One proton and four neutrons in the 0f7/2 shell with an attraction in J = 2 pairs alone: bounds on the lowest I = 13/2, T = 3/2 level

One proton and four neutrons occupy one j = 7/2 orbit, a finite basis of 16 states. In MeV,
H = −n₂,
where n_J counts the pairs of angular momentum J = 0, …, 7 (isospin 1 for even J, 0 for odd). The lowest level thus has as many J = 2 pairs as its quantum numbers permit. Bound E, the lowest of the five levels with total spin I = 13/2 and isospin T = 3/2.

Bounds are rounded outwards (lower ones down, upper ones up). Gaps and percentages come from the printed numbers.

⟨H⟩ depends only on the mean n_J ≥ 0, so minimizing it under any conditions that every state obeys bounds E from below. There are 5·4/2 = 10 pairs, so E ≥ 10·(−1) = −10. Written as a sum over pairs, T² fixes Y = n₀ + n₂ + n₄ + n₆ at T(T + 1)/2 + 3·5·3/8 = 15/2. Likewise I² fixes X = 2 n₁ + 6 n₂ + 12 n₃ + 20 n₄ + 30 n₅ + 42 n₆ + 56 n₇ at I(I + 1) + 5·3·j(j + 1) = 195/4 + 945/4 = 285. These sum rules give −4.73, at n₂ = 85/18, n₆ = 25/9 and n₇ = 5/2.

The square of the rank-k multipole operator (k = 2, …, 7) can't be negative. Recoupled into pairs, it is G_k = 5 + 2 Σ R_k(J) n_J ≥ 0, with R_k(J) = −8(−1)^J{7/2 7/2 J; 7/2 7/2 k} (a 6j symbol). The isovector one (k ≥ 1) is G′_k = 15 + 2 (Σ_(J even) − 3 Σ_(J odd)) R_k(J) n_J ≥ 0. The SO(5) quasi-spin Casimir gives n₀ = [(5 − v)(17 − v)/4 + t(t + 1) − 15/4]/8 at seniority v and reduced isospin t. State counting allows (v, t) = (3, 1/2) and (5, 3/2), with n₀ = 1/2 and 0, so n₀ ≤ 1/2.

Of these 14 inequalities the minimum violates one. Each step imposes the violated one that raises the bound most. Bounds come from the unrounded minima.
1. G′₁ = 15 − (126 n₀ − 354 n₁ + 102 n₂ − 234 n₃ + 46 n₄ − 18 n₅ − 42 n₆ + 294 n₇)/63 is −2.46 there. Imposing G′₁ ≥ 0 gives E ≥ −4.46, at n₁ ≈ 0.179, n₂ = 285/64, n₆ = 195/64 and n₇ ≈ 2.32.
Now all 14 hold. The linear program's multipliers give a certificate, in which no term after the first is negative in this sector. Using Σ n_J = 10,
H = −285/64 + (7/6) n₀ + (11/18) n₄ + (7/64) G′₁ − (7/24) (Y − 15/2) + (1/48) (X − 285) ≥ −285/64.
Leaving out one group at a time, the linear program falls to −4.73 without the G′_k, and can spare seniority, the even-rank G_k or the odd-rank G_k.

Trial states in this sector bound E from above. One of greatest G₂, with n_J ≈ 0.18, 0.33, 2.35, 0.39, 1.60, 0.29, 3.38, 1.48, gives E ≤ −2.34. The best I = 13/2, T = 3/2 vector in 17 determinants (5 ms), with n_J ≈ 0.01, 0.17, 2.73, 0.33, 1.31, 0.72, 3.45, 1.28, gives E ≤ −2.72. The best vector's excess of 1.74 MeV over −4.46 comes from the certificate's terms (multiplier times value in the unrounded state), led by (7/64)·8.32 for G′₁ (52%) and (11/18)·1.31 for n₄ (46%). The other 2% is rounding and smaller terms.

For O of the form a†a†a† (T1) or a†a†a (T2), the three-body terms of O†O + OO† ≥ 0 cancel, which leaves 37 matrix conditions on the n_J, of size ≤ 8. Step 1 violates nine, above all T2 at rank 7/2 and isospin 1/2. That one implies −23 n₀ + 220 n₁ − 32 n₂ + 154 n₃ + 22 n₄ + 47 n₅ + 29 n₆ − 42 n₇ ≥ 0, where step 1 has −112, and this cut alone gives −3.98. With all 37, a minimum (uncertified) has n_J ≈ 0.00, 0.24, 3.59, 0.13, 0.63, 0.33, 3.28, 1.80.
conditions | E ≥ | gap | time
sum rules | −4.73 | 146% | <1 ms
linear program | −4.46 | 126% | 1 ms
+ T1 | −4.46 | 126% | 20 ms
+ T2 | −3.59 | 63% | 40 ms
Gaps to the upper bound are shares of the 1.38 MeV of binding below −1.34, the mean energy of all T = 3/2 states. So −3.59 ≤ E ≤ −2.72 MeV, with the lower bound from the T2 row, whose own certificate isn't printed.

Adding ⟨H⟩ ≤ −2.72 and extremizing each n_J encloses its mean in the true lowest state.
J | linear program | + T1, T2
0 | 0.00 to 0.50 | 0.00 to 0.50
1 | 0.00 to 1.13 | 0.00 to 0.82
2 | 2.72 to 4.46 | 2.72 to 3.59
3 | 0.00 to 1.30 | 0.00 to 0.90
4 | 0.00 to 2.84 | 0.56 to 2.25
5 | 0.00 to 2.50 | 0.00 to 1.63
6 | 1.94 to 4.78 | 2.53 to 3.93
7 | 0.00 to 2.33 | 0.70 to 2.04
An average state of this isospin has n₂ = 75/56, so the lowest one has at least 2.0 times as many J = 2 pairs.